Free energy of the hard-core lattice gas on a two-dimensional net with coordination 2, 3 and 4

The infinite net has sites A, B, C and D in each cell (x,y). The bonds are A–B(−1,0), A–C, A–C(0,−1), B–C, B–D, B–D(0,−1) and their translates, where a bare letter means cell 0. Each site holds n = 0 or 1 particles. The Boltzmann weight has a factor (1 − nᵢnⱼ) for each bond and (3/2)^nᵢ for each site. Z sums these weights on a box of N sites with free boundaries. Bound p = lim (ln Z)/N, which is −βf per site.

Bounds are rounded outwards (lower ones down, upper ones up). Gaps and percentages come from the printed numbers.

Give the states 0, 1 independent probabilities (1, 0) on A and B; (2/5, 3/5) on C and D, which breaks no exclusion. By Gibbs–Bogoliubov, p is at least any state's entropy plus its mean log weight, here 0.3365 + (3/10) ln(3/2), so p ≥ 0.4581.

Order the sites by y, then x, then letter, and write the weight as a product of one factor W per site, which depends on that site and on a few earlier ones, its shield. Summing over the last site turns its W into a number R(shield), and so on backwards, so each site multiplies Z by between min R and max R. Moving a positive factor from some sites in one W to their translates in another leaves p unchanged, and can make R more even. Each site is numbered 0, and its shield 1, 2, … is the first k of its list, but always includes those before the semicolon, with which it interacts.
A: B(−1,0), C(0,−1); D(0,−1), D(−1,0), C(1,−1), D(1,−1), C(−1,0), C(2,−1), D(−2,0), D(2,−1)
B: D(0,−1); A, C(1,−1), D(−1,0), D(1,−1), C(2,−1), C(−1,0), D(2,−1), D(−2,0), C(3,−1)
C: B, A; D(−1,0), C(−1,0), D(−2,0), D(1,−1), C(1,−1), C(2,−1), C(−2,0), D(−3,0)
D: B; C, D(1,−1), D(−1,0), C(1,−1), C(2,−1), C(−1,0), D(2,−1), D(−2,0), C(3,−1)
States that break an exclusion within the shield cannot occur, and are left out.

With nothing moved, only the sites that interact with site 0 matter.
A: W = (1 − n₀n₁)(1 − n₀n₂) · (3/2)^n₀, so R(00) = 1 + 3/2 = 5/2, R(01) = R(10) = R(11) = 1.
B: W = (1 − n₀n₁) · (3/2)^n₀, so R(0) = 1 + 3/2 = 5/2, R(1) = 1.
C: W = (1 − n₀n₁)(1 − n₀n₂) · (3/2)^n₀, so R(00) = 1 + 3/2 = 5/2, R(01) = R(10) = R(11) = 1.
D: W = (1 − n₀n₁) · (3/2)^n₀, so R(0) = 1 + 3/2 = 5/2, R(1) = 1.
Hence 1 × 1 × 1 × 1 ≤ e^(4p) ≤ 5/2 × 5/2 × 5/2 × 5/2, and 0.000 ≤ p ≤ 0.917.

At k = 1, move factors from 1 of A to 0 of B; 2 of A to 0 of C; 1 of B to 0 of D; 2 of C to 0 of A; 1 of C to 0 of B and 1 of D to 0 of B.
A: W = (1 − n₀n₁)(1 − n₀n₂) · (3/2)^n₀ · (10/7)^(−n₀ + n₁ + n₂), so R(00) = 1 + 21/20 = 41/20, R(01) = R(10) = 10/7, R(11) = 100/49.
B: W = (1 − n₀n₁) · (3/2)^n₀ · (7/10)^(2n₀) · (4/3)^n₁ · (7/15)^n₀, so R(0) = 1 + 0.343 = 1.343, R(1) = 1.333.
C: W = (1 − n₀n₁)(1 − n₀n₂) · (3/2)^n₀ · (7/10)^(n₀ − n₁ − n₂), so R(00) = 1 + 21/20 = 41/20, R(01) = R(10) = 10/7, R(11) = 100/49.
D: W = (1 − n₀n₁) · (3/2)^n₀ · (3/4)^n₀ · (15/7)^n₁, so R(0) = 1 + 9/8 = 17/8, R(1) = 15/7.
Hence, rounding outwards, 10/7 × 1.333 × 10/7 × 17/8 ≤ e^(4p) ≤ 41/20 × 1.343 × 41/20 × 15/7, and 0.438 ≤ p ≤ 0.624.

At k = 2, move factors from 1 of A to 0 of B; 2 of A to 0 of C; 2 of B to 0 of A; 1 of B to 0 of D; 2 of C to 0 of A; 1 of C to 0 of B; 1 of D to 0 of B and 1,2 of C to 0,2 of B.
A: W = (1 − n₀n₁)(1 − n₀n₂) · (3/2)^n₀ · (4/3)^(n₁ + n₂) · (10/9)^n₀ · (7/15)^n₀, so R(00) = R(11) = 1 + 7/9 = 16/9, R(01) = R(10) = 4/3.
B: W = (1 − n₀n₁) · (3/2)^n₀ · (3/4)^n₀ · (9/10)^n₂ · (7/5)^n₁ · (7/15)^(n₀ − n₀n₂) · (10/21)^n₀, so R(00) = 1 + 1/4 = 5/4, R(01) = 9/10 + 27/56 = 387/280, R(10) = 7/5, R(11) = 63/50.
C: W = (1 − n₀n₁)(1 − n₀n₂) · (3/2)^n₀ · (3/4)^n₀ · (15/7)^(n₁ − n₁n₂ + n₂), so R(00) = 1 + 9/8 = 17/8, R(01) = R(10) = R(11) = 15/7.
D: With the exclusion already obeyed on 1–2, W = (1 − n₀n₁) · (3/2)^n₀ · (5/7)^n₀ · (21/10)^n₁, so R(00) = R(01) = 1 + 15/14 = 29/14, R(10) = 21/10.
Hence 4/3 × 5/4 × 17/8 × 29/14 ≤ e^(4p) ≤ 16/9 × 7/5 × 15/7 × 21/10, and 0.498 ≤ p ≤ 0.604.

Next, arbitrary moved factors are optimized for each side separately, the lower one by a local search. The upper bound is then the Markov entropy decomposition, which replaces the entropy per site by that of a site given its shield. Gaps are relative to Δ ≈ 0.560, the midpoint of the best bounds.
k | shield states | p ≥ | p ≤ | gap/Δ | time
1 | 12 | 0.548 | 0.601 | 9.5% | 0.2 s
2 | 15 | 0.548 | 0.586 | 6.8% | 0.2 s
3 | 30 | 0.555 | 0.567 | 2.1% | 0.2 s
4 | 56 | 0.5574 | 0.5644 | 1.3% | 0.2 s
6 | 224 | 0.55970 | 0.56068 | 0.18% | 0.3 s
8 | 864 | 0.56007 | 0.56031 | 0.043% | 2 s
10 | 3,456 | 0.560177 | 0.560212 | 0.0063% | 27 s

The Bethe approximation, 0.55948, lies 0.12% of Δ below the best lower bound. At k = 6, the upper bound is 0.917 with nothing moved, 0.6005 with one-site factors, 0.56288 with pairs, 0.56077 with triples and 0.56068 with four-site factors, as with all factors.

The local distribution that attains the k = 10 upper bound has, uncertified, ⟨nᵢ⟩ = 0.297, against 0.300 in the product state. With the weight (3/2)^(nᵢ) changed to w^(nᵢ), w = 25/17 gives p ≤ 0.554353 and w = 153/100 gives p ≤ 0.566107. As p is convex in ln w, with slope ⟨nᵢ⟩, chords to p ≥ 0.560177 prove 0.2941 ≤ ⟨nᵢ⟩ ≤ 0.2995, averaged over sites. For the entropy s = p − ⟨nᵢ⟩ ln(3/2) that means 0.4387 ≤ s ≤ 0.4410, out of ln 2 = 0.693.